At which order in the interaction does each density-matrix bound fail? H₃SiBr, (8e, 8o)

The model geometry is C3v, with these bond lengths in Å: Si–Br 2.22; each Si–H 1.49. Angle: H1–Si–H2 110°. H is the Coulomb Hamiltonian of 8 electrons in the 8 active orbitals of a ¹A′ CASSCF/cc-pVDZ solution, with 22 inner orbitals (16 a′, 6 a″) kept full. The orbitals listed are the canonical Hartree–Fock orbitals of this H. This finite model is defined by its integrals in double precision, and its lower bounds say nothing about the continuum.

Orbitals (Cs labels; main atomic weights):
1 (a′): σ(Si–Br, Si–H); Si 3s 50%, H 1s 38%
2 (a′): σ(Si–H1); Si 3p 39%, H1 1s 39%
3 (a″): σ(Si–H2, Si–H3); H2/H3 1s 58%, Si 3p 39%
4 (a′): σ(Si–Br); Br 4p 64%, Si 3p 23%
5 (a′): σ*(Si–Br); Si 3s 29%, Br 4p 22%, Si 3p 17%, non-valence 16%
6 (a′): σ*(Si–H); H 1s 36%, Si 3p 26%, non-valence 17%
7 (a′): σ*(Si–H1); Si 3p 50%, H1 1s 27%
8 (a″): σ*(Si–H2, Si–H3); Si 3p 50%, H2/H3 1s 40%

The determinant Φ with occupations |22220000⟩ lies at −2863.1014 hartree. E is H's lowest singlet eigenvalue, in millihartree (mEh) from there, and −E will be called the correlation energy. Now let F be Φ's Fock operator and H(λ) = F + λ(H − F), with integrals again in double precision. E(λ) is its lowest singlet eigenvalue minus ⟨Φ|H(λ)|Φ⟩. How do the lower bounds on E(λ)/λ² depend on λ?

Energy bounds are rounded outwards (lower ones down, upper ones up). The gaps and percentages that follow come from the printed numbers.

⟨H⟩ is linear in the one- and two-electron density matrices (the moments), so its minimum under conditions that every state obeys is a lower bound, here certified in interval arithmetic. The minimizing moments are called the optimum. With annihilators a, occupations n = a†a and their total N, ⟨B†B⟩ ≥ 0 for any linear combination B of monomials aa (D), a†a† (Q) or a†a (G). For aaa (T1) or a†aa (T2), the three-electron terms cancel in ⟨B†B + BB†⟩ ≥ 0. The moments are spin-invariant, and obey the sum rules ⟨X(N − 8)⟩ = ⟨XS_z⟩ = 0 for X = 1 or a†a.

The orbital energies are −735, −500, −500, −494, 289, 531, 587, 587 mEh. As λ → 0, E/λ² tends to the MP2 energy. In it, moving electrons i,j → a,b gives −c(x² + y² − xy)/Δ, with the repulsion integrals x = (i,a|j,b) and y = (i,b|j,a), the rise Δ in orbital energies, and c = 1, 2 or 4 orderings of the indices. The largest terms are:
4,4 → 5,5: (4,5|4,5) = 73, so −73²/1566 = −3.4
2,2 → 7,7: (2,7|2,7) = 79, so −79²/2174 = −2.9
3,3 → 8,8: (3,8|3,8) = 79, so −79²/2174 = −2.9
1,2 → 6,7: (1,6|2,7) = −35 and (1,7|2,6) = −29, so −4×(35² + 29² − 35×29)/2353 = −1.8
1,3 → 6,8: (1,6|3,8) = −35 and (1,8|3,6) = −29, so −4×(35² + 29² − 35×29)/2353 = −1.8
1,2 → 5,7: (1,5|2,7) = −33 and (1,7|2,5) = −20, so −4×(33² + 20² − 33×20)/2111 = −1.6
1,3 → 5,8: (1,5|3,8) = −33 and (1,8|3,5) = −20, so −4×(33² + 20² − 33×20)/2111 = −1.6
From unrounded integrals, all terms add up to −35.56 (uncertified).

Bounds on E/λ², from above by the numerically exact full-CI state Ψ, with each gap as a share of that correlation energy. Pauli caps each spin orbital at one electron, and – was not solved.
λ | weight of Φ | upper | D+Pauli | DQ | DG | DQG | DQG+T1 | DQG+T1+T2
1/32 | 0.99998 | −35.931 | −39313 (109312%) | −126.4 (252%) | −41.79 (16%) | −40.43 (13%) | −36.668 (2.1%) | –
1/16 | 0.99993 | −36.313 | −19819 (54478%) | −126.4 (248%) | −42.25 (16%) | −40.87 (13%) | −37.049 (2.0%) | –
1/8 | 0.9997 | −37.1033 | −10066 (27030%) | −126.3 (240%) | −43.18 (16%) | −41.77 (13%) | −37.836 (2.0%) | −37.1037 (0.0011%)
1/4 | 0.9987 | −38.7951 | −5178 (13247%) | −126.3 (226%) | −45.18 (16%) | −43.71 (13%) | −39.528 (1.9%) | −38.7961 (0.0026%)
1/2 | 0.9937 | −42.7090 | −2720 (6269%) | −126.8 (197%) | −49.82 (17%) | −48.21 (13%) | −43.469 (1.8%) | −42.7143 (0.012%)
1 | 0.961 | −53.6065 | −1511 (2719%) | −132.3 (147%) | −62.83 (17%) | −60.83 (13%) | −54.739 (2.1%) | −53.6470 (0.076%)
2 | 0.526 | −106.199 | −986 (828%) | −587 (453%) | −129.9 (22%) | −123.75 (17%) | −112.16 (5.6%) | −107.876 (1.6%)
−1/2 | 0.9968 | −30.5191 | −4609 (15002%) | −138.8 (355%) | −35.43 (16%) | −34.27 (12%) | −31.298 (2.6%) | −30.5216 (0.0082%)
−1 | 0.990 | −26.7784 | −2660 (9833%) | −281 (949%) | −31.06 (16%) | −30.05 (12%) | −27.613 (3.1%) | −26.7871 (0.032%)
seconds at λ = 1 | – | – | 0.09 | 0.1 | 0.2 | 0.2 | 0.5 | 4.3

If a gap in E goes as λᵖ, then doubling λ multiplies the gap in E/λ² by 2ᵖ⁻².
conditions | λ | p
D+Pauli | 1/32 to 1/16 | 2 + log₂(19782.687/39277.069) = 1.0
DQ | 1/32 to 1/16 | 2 + log₂(90.087/90.469) = 2.0
DG | 1/32 to 1/16 | 2 + log₂(5.937/5.859) = 2.0
DQG | 1/32 to 1/16 | 2 + log₂(4.557/4.499) = 2.0
DQG+T1 | 1/32 to 1/16 | 2 + log₂(0.736/0.737) = 2.0
DQG+T1+T2 | 1/2 to 1 | 2 + log₂(0.0405/0.0053) = 4.9
To judge by these couplings: D+Pauli fails already at first order; DQ, DG, DQG and DQG+T1 get the second-order (MP2) term wrong; DQG+T1+T2 has an error that falls much faster than λ².

An eigenvalue is the least value of a condition's mean square over B with coefficients of norm 1. These are uncertified, like the moments below (– if above −10⁻⁵).
λ | 1/8 | 1/4 | 1/2 | 1 | 2 | −1/2 | −1
G at the DQ optimum | −0.0091 | −0.036 | −0.14 | −0.51 | −3.0 | −0.097 | −1.7
T1 at the DQG optimum | −0.00005 | −0.00021 | −0.0010 | −0.0061 | −0.071 | −0.00057 | −0.0018
T2 at the DQG optimum | −0.00008 | −0.00034 | −0.0016 | −0.0098 | −0.10 | −0.00089 | −0.0028

At λ = 1/4, the DQ optimum violates G, for example on orbitals 1 [σ(Si–Br, Si–H)] and 2 [σ(Si–H1)]. Take B₁ = a†₁↑a₂↑ and B₂ = a†₂↓a₁↓.
rounded mean of | Ψ | DQ
B₁†B₁ = (1−n₁↑)n₂↑ = n₂↑ − n₁↑n₂↑ | 0.0002 | −0.0002
B₂†B₂ = n₁↓(1−n₂↓) = n₁↓ − n₁↓n₂↓ | 0.0004 | −0.0002
B₁†B₂ = a†₂↑a₁↑a†₂↓a₁↓ = a†₂↑a†₂↓a₁↓a₁↑ | 0.0001 | 0.0009
The last column's −0.0002 for B₁ is already impossible, and the cross term makes it worse. For B = B₁ − B₂, ⟨B†B⟩ = −0.0002 − 0.0002 − 2×0.0009 = −0.0022, against 0.0004 in Ψ.

At λ = 1/4, the DQG optimum violates T1, for example on orbitals 1 [σ(Si–Br, Si–H)], 5 [σ*(Si–Br)], 6 [σ*(Si–H)] and 7 [σ*(Si–H1)]. Take B₁ = a₇↑a₅↑a₁↓ and B₂ = a₇↑a₆↑a₁↓ (braces are anticommutators).
rounded mean of | Ψ | DQG
{B₁†, B₁} = n₁↓n₅↑n₇↑ + (1−n₁↓)(1−n₅↑)(1−n₇↑) = 1 − n₁↓ − n₅↑ − n₇↑ + n₁↓n₅↑ + n₁↓n₇↑ + n₅↑n₇↑ | 0.000134 | 0.000072
{B₂†, B₂} = n₁↓n₆↑n₇↑ + (1−n₁↓)(1−n₆↑)(1−n₇↑) | 0.000132 | −0.000013
{B₁†, B₂} = [n₁↓n₇↑ − (1−n₁↓)(1−n₇↑)]a†₅↑a₆↑ = −(1 − n₁↓ − n₇↑)a†₅↑a₆↑ | −0.000017 | 0.000059
The last column's −0.000013 for B₂ is already impossible, and the cross term makes it worse. For B = B₁ − B₂, ⟨B†B + BB†⟩ = 0.000072 − 0.000013 − 2×0.000059 = −0.000059, against 0.000300 in Ψ.

At λ = 1/4, the DQG optimum violates T2, for example on orbitals 1 [σ(Si–Br, Si–H)], 4 [σ(Si–Br)], 5 [σ*(Si–Br)] and 6 [σ*(Si–H)]. Take B₁ = a†₆↓a₄↑a₁↑, B₂ = a†₁↓a₆↑a₁↑ and B₃ = a†₁↓a₅↑a₄↑.
rounded mean of | Ψ | DQG
{B₁†, B₁} = n₁↑n₄↑(1−n₆↓) + (1−n₁↑)(1−n₄↑)n₆↓ = n₆↓ + n₁↑n₄↑ − n₁↑n₆↓ − n₄↑n₆↓ | 0.999232 | 0.999451
{B₂†, B₂} = n₁↑(1−n₁↓)n₆↑ + (1−n₁↑)n₁↓(1−n₆↑) | 0.000163 | 0.000061
{B₃†, B₃} = (1−n₁↓)n₄↑n₅↑ + n₁↓(1−n₄↑)(1−n₅↑) | 0.000121 | 0.000056
{B₁†, B₂} = [n₁↑ + (1−n₁↑)]a†₁↓a†₄↑a₆↓a₆↑ = a†₁↓a†₄↑a₆↓a₆↑ | −0.002332 | −0.006392
{B₁†, B₃} = [n₄↑ + (1−n₄↑)]a†₁↑a†₁↓a₆↓a₅↑ = a†₁↑a†₁↓a₆↓a₅↑ | −0.001119 | 0.004418
{B₂†, B₃} = [(1−n₁↓) + n₁↓]a†₁↑a†₆↑a₅↑a₄↑ = a†₁↑a†₆↑a₅↑a₄↑ | 0.000081 | 0.000058
For B = B₁ + 59B₂ − 54B₃, the last column gives ⟨B†B + BB†⟩ = 0.999451 + 3481×0.000061 + 2916×0.000056 − 118×0.006392 − 108×0.004418 − 6372×0.000058 = −0.225888, against 1.249015 in Ψ.

At λ = 2, the DQ optimum violates G, for example on orbital 1 [σ(Si–Br, Si–H)]. For B = a†₁↑a₁↓, B†B = (1−n₁↑)n₁↓ = n₁↓ − n₁↑n₁↓ has the mean 0.080 in Ψ, but −0.561 in that optimum.

At λ = −1, the DG optimum violates Q, for example on orbitals 2 [σ(Si–H1)], 3 [σ(Si–H2, Si–H3)] and 4 [σ(Si–Br)]. Take B₁ = a†₄↑a†₄↓, B₂ = a†₂↑a†₂↓ and B₃ = a†₃↑a†₃↓.
rounded mean of | Ψ | DG
B₁†B₁ = (1−n₄↑)(1−n₄↓) = 1 − n₄↑ − n₄↓ + n₄↑n₄↓ | 0.0016 | 0.0017
B₂†B₂ = (1−n₂↑)(1−n₂↓) = 1 − n₂↑ − n₂↓ + n₂↑n₂↓ | 0.0017 | 0.0014
B₃†B₃ = (1−n₃↑)(1−n₃↓) = 1 − n₃↑ − n₃↓ + n₃↑n₃↓ | 0.0017 | 0.0014
B₁†B₂ = a₄↓a₄↑a†₂↑a†₂↓ = a†₂↑a†₂↓a₄↓a₄↑ | 0.0005 | −0.0018
B₁†B₃ = a₄↓a₄↑a†₃↑a†₃↓ = a†₃↑a†₃↓a₄↓a₄↑ | 0.0005 | −0.0018
B₂†B₃ = a₂↓a₂↑a†₃↑a†₃↓ = a†₃↑a†₃↓a₂↓a₂↑ | 0.0009 | −0.0013
For B = B₁ + B₂ + B₃, the last column gives ⟨B†B⟩ = 0.0017 + 0.0014 + 0.0014 − 2×0.0018 − 2×0.0018 − 2×0.0013 = −0.0053, against 0.0088 in Ψ.

The DQ gap is 8.5 times the DG gap with repulsion (λ = 1), and 59 times it with attraction (λ = −1).